Two-sided bounds on the ionization energies of chlorine nitrate

Chlorine nitrate, ClNO₃, has the SMILES ClO[N+](=O)[O-], whose order numbers its heavy atoms. It is held planar, with these (y, z) in Å: Cl1 (0.04, −2.03), O2 (0.85, −0.55), N3 (−0.12, 0.61), O4 (0.51, 1.63), O5 (−1.28, 0.35). Ĥ is the Coulomb Hamiltonian of 8 electrons (40 more are frozen) in 8 orbitals: 18a′² 4a″² 19a′² 5a″² of Hartree–Fock (RHF) in cc-pVDZ, and the span of their 4 most occupied MP2 natural virtuals. Its rounded integrals define a finite-basis problem, not the continuum one. Energies are in eV, with totals counted from E(RHF) = −738.293 Eh. The Fock levels are 18a′ −14.91 (65% on O5), 4a″ −14.09 (49% on O5), 19a′ −13.43 (71% on Cl1), 5a″ −13.05 (72% on Cl1), 6a″ 5.04 (46% on N3), 20a′ 13.72, 21a′ 24.64 and 7a″ 25.26. Percentages are uncertified weights of orbitals on atoms and, below, of vectors in excitations i → a of the RHF determinant (only the largest are listed).

ψ is the lowest of 900 ¹A′ states (in Cs). Bound the vertical ionization energies I₁ ≤ I₂ ≤ …, counted within each symmetry, to ²A″ and ²A′ states of ClNO₃⁺ in the same orbitals, with trial spaces of up to n + 1 holes and n particles (1h, 2h1p, …) and sharp floors under higher levels. Bounds are rounded outwards. Widths are taken from the printed bounds; other table entries, intermediate steps and diagnostics use unrounded values.

As exceptions, the intervals for I + ε and comparisons between bounds come from the printed numbers. In the tables, the Ritz value θ₁ is an upper bound, and so is rounded up.

A converged Temple bound fixes ψ's energy at −1.8443. Counted from there, Ritz values θ_j are upper bounds on I_j. Let W be the Gram matrix of their residuals, with W₁₁ = σ₁². Let β_m be level m + 1, rounded down after an untimed diagonalization and proved by a Cholesky factorization, so that I_(m+1) ≥ β_m. If θ_m < β_m, the eigenvalues of the m×m matrix θ_j δ_jk − W_jk/√((β_m − θ_j)(β_m − θ_k)) are lower bounds on I₁ to I_m (Lehmann; Temple for m = 1).

²A″ has 1176 states, beginning with 94% 5a″ hole, 94% 4a″ hole, 80% 4a″ 5a″ → 6a″ and 96% 18a′ 19a′ → 6a″, and β₁ = 14.57, β₂ = 19.97 and β₃ = 22.65. The bare 5a″ hole has θ = 13.054 + 1.844, and 4.5% of its variance is from 2h1p terms; its largest part is 32% 18a′ 4a″ 5a″ → 6a″ 20a′. At 3h2p, θ₁ = 13.105, θ₂ = 14.613, W₁₁ = 3.128, W₂₂ = 2.640 and |W₁₂| = 0.1426. Temple gives I₁ ≥ 13.105 − 3.128/(14.57 − 13.105) ≈ 10.96. For m = 2 the diagonal is 13.105 − 3.128/6.865 = 12.65 and 14.613 − 2.640/5.357 = 14.12, and the coupling 0.1426/√(6.865×5.357) = 0.0235, so I₁ ≥ 12.64 and I₂ ≥ 14.12.
space | size | ms | θ₁ | σ₁ | I₁ ≥ (m = 1) | I₁ ≥ (m = 2) | I₁ ≥ (m = 3) | I₂ without β₁
1h | 2 | 3 | 14.90 | 8.19 | – | 1.28 | – | [2.50, 15.94]
2h1p | 34 | 2 | 14.73 | 8.04 | – | 2.06 | 6.37 | [6.91, 15.46]
3h2p | 206 | 4 | 13.11 | 1.77 | 10.96 | 12.64 | 11.17 | [14.12, 14.62]
4h3p | 588 | 27 | 13.10 | 1.64 | 11.26 | 12.70 | 12.81 | [14.47, 14.59]
5h4p | 970 | 100 | 13.0620 | 0.149 | 13.0471 | 13.0587 | 13.0596 | [14.5724, 14.5754]
6h5p | 1142 | 170 | 13.0620 | 0.138 | 13.0493 | 13.0591 | 13.0599 | [14.5747, 14.5752]
At 4h3p, m = 3 is 6.3 times as tight as Temple.

²A′ has 1176 states, beginning with 93% 19a′ hole, 91% 18a′ hole, 89% 4a″ 19a′ → 6a″ and 51% 18a′ 4a″ → 6a″, and β₁ = 14.53, β₂ = 20.22 and β₃ = 22.07. The bare 19a′ hole has θ = 13.425 + 1.844, and 2.4% of its variance is from 2h1p terms; its largest part is 32% 18a′ 4a″ 19a′ → 6a″ 20a′. At 3h2p, Temple gives I₁ ≥ 13.519 − 1.824²/(14.53 − 13.519) ≈ 10.22.
space | size | ms | θ₁ | σ₁ | I₁ ≥ (m = 1) | I₁ ≥ (m = 2) | I₁ ≥ (m = 3) | I₂ without β₁
1h | 2 | 3 | 15.27 | 8.22 | – | −6.43 | – | [1.80, 16.76]
2h1p | 34 | 2 | 15.14 | 8.08 | – | 2.14 | 1.71 | [5.63, 15.78]
3h2p | 206 | 4 | 13.52 | 1.82 | 10.22 | 12.99 | 4.14 | [13.68, 14.63]
4h3p | 588 | 25 | 13.52 | 1.68 | 10.74 | 13.08 | 13.18 | [14.32, 14.56]
5h4p | 970 | 99 | 13.4734 | 0.172 | 13.4453 | 13.4689 | 13.4699 | [14.527, 14.541]
6h5p | 1142 | 160 | 13.4733 | 0.147 | 13.4528 | 13.4700 | 13.4707 | [14.5385, 14.5396]
At 4h3p, m = 3 is 8.2 times as tight as Temple. At 3h2p, m = 3 is 2.8 times looser than Temple.

The best bounds, including those from β, compare with Koopmans' theorem (ε is the Fock level, as rounded) as follows, for the distinct tabulated levels enclosed to within 2 eV:
state | largest part | I | width/I | Koopmans' −ε | I + ε
1 ²A″ | 94% 5a″ hole | [13.0599, 13.0620] | 0.016% | 13.05 | [0.0099, 0.0120]
1 ²A′ | 93% 19a′ hole | [13.4707, 13.4733] | 0.019% | 13.43 | [0.0407, 0.0433]
2 ²A′ | 91% 18a′ hole | [14.5385, 14.5396] | 0.0076% | 14.91 | [−0.3715, −0.3704]
2 ²A″ | 94% 4a″ hole | [14.5747, 14.5752] | 0.0034% | 14.09 | [0.4847, 0.4852]

So 2 ²A′ lies at least 0.0351 eV below 2 ²A″, against Koopmans' order.